Bounds on the magnetization curve of the spin-1/2 Heisenberg antiferromagnet on a partly diamond-decorated hexaboride net, J = (1/2, 1/2, 1)

Spins 1/2 sit on the infinite hexaboride net with each bond of one kind replaced by a bonded pair of sites, each joined to both its ends. Its 3D cell has twelve sites (A1 to A6, B1 to B6), and B5(1,0,0) is B5 shifted by (1,0,0) cells. Each cell's 27 bonds form three symmetry classes:
class 1, J₁ = 1/2: A1–A2, A1–A3, A1–A4, A1–A5, A2–A3, A2–A4, A2–A6, A3–A5, A3–A6, A4–A5, A4–A6, A5–A6 (original bonds, making octahedra)
class 2, J₂ = 1/2: A1–B5(1,0,0), A1–B6(1,0,0), A2–B1, A2–B4, A3–B2, A3–B3, A4–B2(0,0,1), A4–B3(0,0,1), A5–B1(0,1,0), A5–B4(0,1,0), A6–B5, A6–B6 (making squares)
class 3, J₃ = 1: B1–B4, B2–B3, B5–B6 (making dimers)
H = Σ J Sᵢ·Sⱼ − h Σ Sᶻᵢ counts each bond once, with ħ = 1. Bound the ground-state energy per site e at every h ≥ 0, and the field h* at which all spins become polarized.

Decimal bounds and ranges are rounded outwards (lower ends down, upper ends up). Gaps and the trial energy's size come from the rounded bounds.

Let c₁, c₂, c₃ be the mean of ⟨S·S⟩ over each class, and m that of ⟨Sᶻ⟩, which by site letter is m = (1/2)m(A) + (1/2)m(B). Then e = (1/2)c₁ + (1/2)c₂ + (1/4)c₃ − hm. A piece with total spin T has Tᶻ ≤ T, so any rising line under its levels, plotted against T, is an operator inequality in Tᶻ. Averaged over the piece's symmetry copies, it holds for these means in any state. S₁, S₂, … are a piece's spins as listed, and a sum of spins shares its letter with its quantum number.

The bond A1–A2 has levels −3/4, 1/4 at T = 0, 1, so c₁ ≥ max[−3/4, 2m(A) − 3/4].
The bond A1–B5(1,0,0) likewise gives c₂ ≥ max[−3/4, m(A) + m(B) − 3/4].
The bond B1–B4 likewise gives c₃ ≥ max[−3/4, 2m(B) − 3/4].
(a) On the bow tie {A1, A2, A3, B5(1,0,0), B6(1,0,0)}, K = S₂+S₃, L = S₄+S₅, M = K+L and T = S₁+M give S₁·M + S₄·S₅ + S₂·S₃ = (1/2)T(T+1) − (1/2)M(M+1) + (1/2)L(L+1) + (1/2)K(K+1) − 15/8. Its lowest level for each T is −3/2, −1, 3/2 at T = 1/2, 3/2, 5/2, and Tᶻ averages to 3m(A) + 2m(B). So
  3c₁ + 2c₂ + c₃ ≥ max[−3/2, (3/2)m(A) + m(B) − 7/4, (15/2)m(A) + 5m(B) − 19/4].
(b) On the triangle {A2, B1, B4}, T = S₁+S₂+S₃ gives S₁·S₂ + S₁·S₃ + S₂·S₃ = (1/2)T(T+1) − 9/8. Its lowest level for each T is −3/4, 3/4 at T = 1/2, 3/2, and Tᶻ averages to m(A) + 2m(B). So
  2c₂ + c₃ ≥ max[−3/4, (3/2)m(A) + 3m(B) − 3/2].
(c) On the square pyramid {A1, A2, A5, A3, A4}, K = S₂+S₃, L = S₄+S₅ and T = S₁+K+L give S₁·K + S₁·L + K·L = (1/2)T(T+1) − (1/2)L(L+1) − (1/2)K(K+1) − 3/8. Its lowest level for each T is −2, −1/2, 2 at T = 1/2, 3/2, 5/2, and Tᶻ averages to 5m(A). So
  8c₁ ≥ max[−2, (15/2)m(A) − 11/4, (25/2)m(A) − 17/4].

Minimizing e under these, with c₁ ≤ 1/4, c₂ ≤ 1/4, c₃ ≤ 1/4, |m(A)| ≤ 1/2 and |m(B)| ≤ 1/2, gives a broken line:
h | optimal c₁, c₂, c₃ | optimal m(A), m(B) | e ≥
0 to 2/3 | −1/4, −1/4, −1/4 | 0, 1/4 | −5/16 − (1/8)h
2/3 to 27/26 | −23/116, −5/29, −47/116 | 9/58, 5/29 | −133/464 − (19/116)h
27/26 to 3/2 | −1/4, −7/40, −1/4 | 1/10, 1/4 | −11/40 − (7/40)h
3/2 to 27/16 | −1/4, −1/20, 1/4 | 1/10, 1/2 | −7/80 − (3/10)h
27/16 to 37/16 | −1/16, 1/10, 1/4 | 3/10, 1/2 | 13/160 − (2/5)h
above 37/16 | 1/4, 1/4, 1/4 | 1/2, 1/2 | 5/16 − (1/2)h
As e is concave in h, and its slope is at least −1/2, only the corners need proof, each by a positive combination of the inequalities. For example:
  h = 0: e = (1/6)(3c₁ + 2c₂ + c₃) + (1/12)(2c₂ + c₃) ≥ −1/4 − 1/16 = −5/16
  h = 3/2: e = (1/8)(4c₂ + 2c₃ − 3m(A) − 6m(B)) + (1/10)c₁ + (1/40)(16c₁ − 15m(A)) ≥ −3/8 − 1/40 − 11/80 = −43/80
  h = 37/16: e = (13/32)(−m(B)) + (1/8)(4c₂ + 2c₃ − 3m(A) − 6m(B)) + (1/32)(16c₁ − 25m(A)) ≥ −13/64 − 3/8 − 17/64 = −27/32

Trial states give upper bounds. In the cone state the spins have azimuth 0° at A1, 120° at A2, 240° at A3, 240° at A4, 120° at A5, 0° at A6, 0° at B1, 0° at B2, 120° at B3, 240° at B4, 120° at B5, 240° at B6 in every cell, and one polar angle θ. So e ≤ −(5/32) sin²θ + (5/16) cos²θ − (1/2)h cos θ, which is least at cos θ = (8/15)h, up to 1.
State 1 has each class-3 bond at its lowest level with T = Tᶻ = 0, and the other spins up: c₁ = 1/4, c₂ = 0, c₃ = −3/4 and m = 1/4, so e ≤ −1/16 − (1/4)h.
State 2 has all spins up: c₁ = 1/4, c₂ = 1/4, c₃ = 1/4 and m = 1/2, so e ≤ 5/16 − (1/2)h.

The pieces are added one at a time below. Gaps are relative to 0.156, the size of the trial energy at h = 0. The last column is what the inequalities allow once e is at most the trial energy, before that is rounded.
h | e ≥ from bonds | with (a) | with (b) | with (c) | e ≤ | gap | m over its saturated value
0 | −0.938 | −0.438 | −0.313 | −0.313 | −0.156 (cone) | 101% | ≤ 0.51
0.5 | −0.938 | −0.452 | −0.375 | −0.375 | −0.189 (cone) | 119% | ≤ 0.69
1 | −0.938 | −0.515 | −0.480 | −0.451 | −0.312 (state 1) | 89% | ≤ 0.81
1.5 | −0.938 | −0.660 | −0.646 | −0.538 | −0.456 (cone) | 53% | 0.19 to 0.96
2 | −0.938 | −0.827 | −0.813 | −0.719 | −0.687 (state 2) | 21% | 0.60 to 1.00

Above h = 37/16 the lower bound equals the polarized state's energy, so h* ≤ 37/16. The cone is lower than that state up to h = 15/8. Small tilts εu, with u = 3, −3, 0, 0, −3, 3, 1, 0, 0, 1, −1, −1 on A1, A2, A3, A4, A5, A6, B1, B2, B3, B4, B5, B6, do better. As Σ(uᵢ − uⱼ)² is 216, 128 and 0 by class, they change a cell's energy by ε²/2 times hΣSᵢuᵢ² − ΣJSᵢSⱼ(uᵢ − uⱼ)² = 20h − 43, which is negative for h < 43/20. So 2.150 ≤ h* ≤ 2.313.